Freezing one spin at a time: a lower bound for an open chain of 13 sites in the attractive Hubbard model

The 13 sites have one orbital each, and the 12 bonds are 1–2–…–13. The Hamiltonian is H = −t Σ hᵢⱼ + U Σ nᵢ↑nᵢ↓, where hᵢⱼ = Σσ (c†ᵢσ cⱼσ + h.c.) hops along a bond. Here t = 1 and U = −4, so energies are in units of t.

We bound E₀, the lowest energy of this finite lattice model with 12 electrons, from below using only 13×13 matrices.

Bounds are rounded outwards (lower ones down, upper ones up), unless marked “about”. Gaps and percentages come from the printed numbers.

The one-electron levels are ±1.950, ±1.802, ±1.564, ±1.247, ±0.868, ±0.445 and 0, so 12 free electrons close a shell below a gap of 0.445. Minimizing the one-body part and the interaction separately gives about −39.75. From above, the best determinant found gives −29.656 and a matrix-product state of bond dimension 200 gives E₀ ≤ −31.051, a correlation energy of 1.395.

Every multiplet has a state with six electrons of each spin. Write H = H↑ + H↓, where H↑ has the up spins' one-body terms and half of the interaction. The down electrons don't move in H↑ (a Falicov–Kimball model), so its minimum is found by freezing them on six sites, lowering those by 2, and filling the lowest six levels. H↓ has the same minimum. There are 1,716 patterns, in 868 symmetry classes, and all were bounded in interval arithmetic in 0.05 s. These are the lowest eight and the highest two. A bond is cut if just one of its ends holds a frozen electron.

frozen on | equivalent patterns | bonds cut | moving electrons there | energy ≥
{2, 4, 6, 8, 10, 12} | 1 | 12 | 4.89 | −16.1253
{1, 4, 6, 8, 10, 12} | 2 | 11 | 4.86 | −15.9468
{1, 3, 6, 8, 10, 12} | 2 | 11 | 4.87 | −15.9248
{1, 3, 5, 8, 10, 12} | 2 | 11 | 4.88 | −15.9217
{1, 3, 5, 7, 10, 12} | 2 | 11 | 4.88 | −15.9203
{1, 3, 5, 7, 9, 12} | 2 | 11 | 4.89 | −15.9120
{1, 3, 5, 7, 9, 11} | 2 | 11 | 4.93 | −15.8367
{2, 3, 6, 8, 10, 12} | 2 | 10 | 4.79 | −15.8050
{1, 2, 5, 6, 12, 13} | 2 | 4 | 4.22 | −14.6187
{1, 2, 3, 4, 12, 13} | 2 | 2 | 4.14 | −14.5950

With {2, 4, 6, 8, 10, 12} frozen, the filled levels are −3.191, −3.061, −2.856, −2.598, −2.324 and −2.095, and the next is 0.000. No pattern cuts more than its 12 bonds. Before rounding, the filled levels add up to the table's first energy, so E₀ ≥ 2×(−16.1253) = −32.2506. That closes 86% of the distance from −39.75 to the upper bound and leaves 86% of the correlation energy.

Nothing yet makes the frozen and the moving electrons share one density, as the two spins do at Sᶻ = 0 in any multiplet. Adding Σ wᵢ(nᵢ↑ − nᵢ↓) to H↑ and subtracting it from H↓ leaves H unchanged, and keeps the halves mirror images. A moving electron now pays wᵢ and a frozen one −wᵢ. The table gives mean densities per spin and site for the pattern above, each rounded on its own, and tuned values of w, with w₁ = 0.

equivalent sites | frozen | moving | trial state | w
1, 13 | 0 | 0.12 | 0.37 | 0
2, 12 | 1 | 0.80 | 0.56 | −0.54
3, 11 | 0 | 0.17 | 0.36 | −0.46
4, 10 | 1 | 0.82 | 0.59 | −0.63
5, 9 | 0 | 0.18 | 0.35 | −0.64
6, 8 | 1 | 0.82 | 0.59 | −0.67
7 | 0 | 0.18 | 0.35 | −0.63

lowest patterns now | bonds cut | filled levels' sum ≥ | Σw over the pattern | energy ≥
{2, 4, 6, 8, 10, 12} | 12 | −19.6446 | −3.68 | −15.9646
{1, 4, 6, 8, 10, 12} | 11 | −19.1022 | −3.14 | −15.9622
{1, 3, 5, 7, 9, 12} | 11 | −18.8718 | −2.91 | −15.9618
{1, 3, 5, 7, 9, 11} | 11 | −18.7916 | −2.83 | −15.9616
{1, 4, 6, 8, 10, 13} | 10 | −18.5597 | −2.6 | −15.9597
{1, 3, 5, 7, 10, 12} | 11 | −18.8587 | −2.9 | −15.9587

So E₀ ≥ 2×(−15.9646) = −31.9292, and the gap shrinks by 27%, to 63% of the correlation energy. For other U and electron numbers N the same steps give:

U | N | a lowest pattern at w = 0 | bonds cut | E₀ ≥ | with tuned w | E₀ ≤ (determinant)
0.5 | 12 | {1, 3, 5, 9, 11, 13} | 10 | −14.549 | −14.467 | −14.359
2 | 12 | {1, 3, 5, 9, 11, 13} | 10 | −11.803 | −11.507 | −10.233
4 | 12 | {1, 3, 5, 9, 11, 13} | 10 | −9.458 | −9.058 | −6.483
8 | 12 | {1, 3, 5, 9, 11, 13} | 10 | −6.985 | −6.647 | −3.912
16 | 12 | {1, 3, 4, 6, 11, 13} | 8 | −5.110 | −4.916 | −2.740
−4 | 6 | {3, 7, 11} | 6 | −16.915 | −16.801 | −15.101
−4 | 8 | {2, 5, 8, 11} | 8 | −22.333 | −22.153 | −20.077
−4 | 10 | {2, 4, 7, 9, 12} | 10 | −27.410 | −27.146 | −24.897
−4 | 14 | {1, 3, 5, 7, 9, 11, 13} | 12 | −36.251 | −35.930 | −33.656
−4 | 16 | {1, 3, 4, 6, 8, 9, 11, 13} | 10 | −39.410 | −39.146 | −36.897
−4 | 18 | {1, 2, 4, 5, 7, 8, 10, 11, 13} | 8 | −42.333 | −42.153 | −40.077